Temple's inequality by Wick ordering in two dimensions

(a) A particle in two dimensions has H = −∇² + V with V = 2x⁴ + x²y² + 2y⁴ + y² (ħ²/2m = 1). E₀ is its lowest energy. Enclose E₀ from the mean and variance of H in a Gaussian.
(b) As in (a), with V = 2x⁴ + x²y² + 2y⁴ + 4y².

Bounds are rounded outwards (lower ones down, upper ones up), and energy variances are rounded up. Gaps and percentages come from the rounded numbers as printed.

(a) The ground state is unchanged by every reversal of coordinates that keeps V; let E₁ be the next such level. With V₀ = 4x² + 4y²,
  V − V₀ = 2(x² + y²/4 − 1)² + (15/8)(y² − 8/15)² − 38/15
V₀'s first such excited state is the one that grows as x² times its Gaussian, at 2 + 2 + 4 + 4 = 12, so E₁ ≥ 12 − 38/15 > 47/5 = ρ. If E₁ ≥ ρ, then (H − E₀)(H − ρ) ≥ 0, so a state of mean energy η < ρ and variance σ² gives Temple's bounds η − σ²/(ρ − η) ≤ E₀ ≤ η.

If a Gaussian φ² gives x the variance α, the Wick powers :x²: = x² − α, :x³: = x³ − 3αx and :x⁴: = x⁴ − 6αx² + 3α² are orthogonal, with ⟨(:xⁿ:)²⟩ = n!αⁿ. Mixed powers are their products. In them, the constant term of Hφ/φ is η and the rest gives σ².

Take φ = e^(−x² − y²), with variances (1/4, 1/4). Then
  Hφ/φ = 2x⁴ + x²y² + 2y⁴ − 4x² − 3y² + 4
    = 2:x⁴: + :x²y²: + 2:y⁴: − (3/4):x²: + (1/4):y²: + 49/16
  σ² = 2²(3/32) + (1/64) + 2²(3/32) + (3/4)²(1/8) + (1/4)²(1/8) ≤ 0.844
with 44% of that from :x⁴:. So η = 49/16 and E₀ ≥ 49/16 − 0.844/(47/5 − 49/16) > 2.929.

So 2.929 ≤ E₀ ≤ 3.063, a gap of 4.4% of the zero-point energy. Numerically (uncertified) E₀ ≈ 3.0145. On the same scale the lower bound misses it by 2.8%, and the upper by 1.6%.

(b) With V₀ = 4x² + 4y²,
  V − V₀ = 2(x² + y²/4 − 1)² + (15/8)(y² + 4/15)² − 32/15
V₀'s first such excited state is the one that grows as x² times its Gaussian, at 2 + 2 + 4 + 4 = 12, so E₁ ≥ 12 − 32/15 > 49/5 = ρ.

Take φ = e^(−x² − 3y²/2), with variances (1/4, 1/6). Then
  Hφ/φ = 2x⁴ + x²y² + 2y⁴ − 4x² − 5y² + 5
    = 2:x⁴: + :x²y²: + 2:y⁴: − (5/6):x²: − (11/4):y²: + 15/4
  σ² = 2²(3/32) + (1/144) + 2²(1/54) + (5/6)²(1/8) + (11/4)²(1/18) ≤ 0.963
with 44% of that from :y²:. So η = 15/4 and E₀ ≥ 15/4 − 0.963/(49/5 − 15/4) = 43449/12100 > 3.590.

Take φ = e^(−x² − 5y²/4), with variances (1/4, 1/5). Then
  Hφ/φ = 2x⁴ + x²y² + 2y⁴ − 4x² − 9y²/4 + 9/2
    = 2:x⁴: + :x²y²: + 2:y⁴: − (4/5):x²: + (2/5):y²: + 743/200
  σ² = 2²(3/32) + (1/100) + 2²(24/625) + (4/5)²(1/8) + (2/5)²(2/25) ≤ 0.632
with 59% of that from :x⁴:. So η = 743/200 and E₀ ≥ 743/200 − 0.632/(49/5 − 743/200) > 3.611.

So 3.611 ≤ E₀ ≤ 3.715, a gap of 2.8% of the zero-point energy. Numerically (uncertified) E₀ ≈ 3.6755. On the same scale the lower bounds 3.590 and 3.611 miss it by 2.3% and 1.8%, and the upper bounds 3.750 and 3.715 by 2.0% and 1.1%.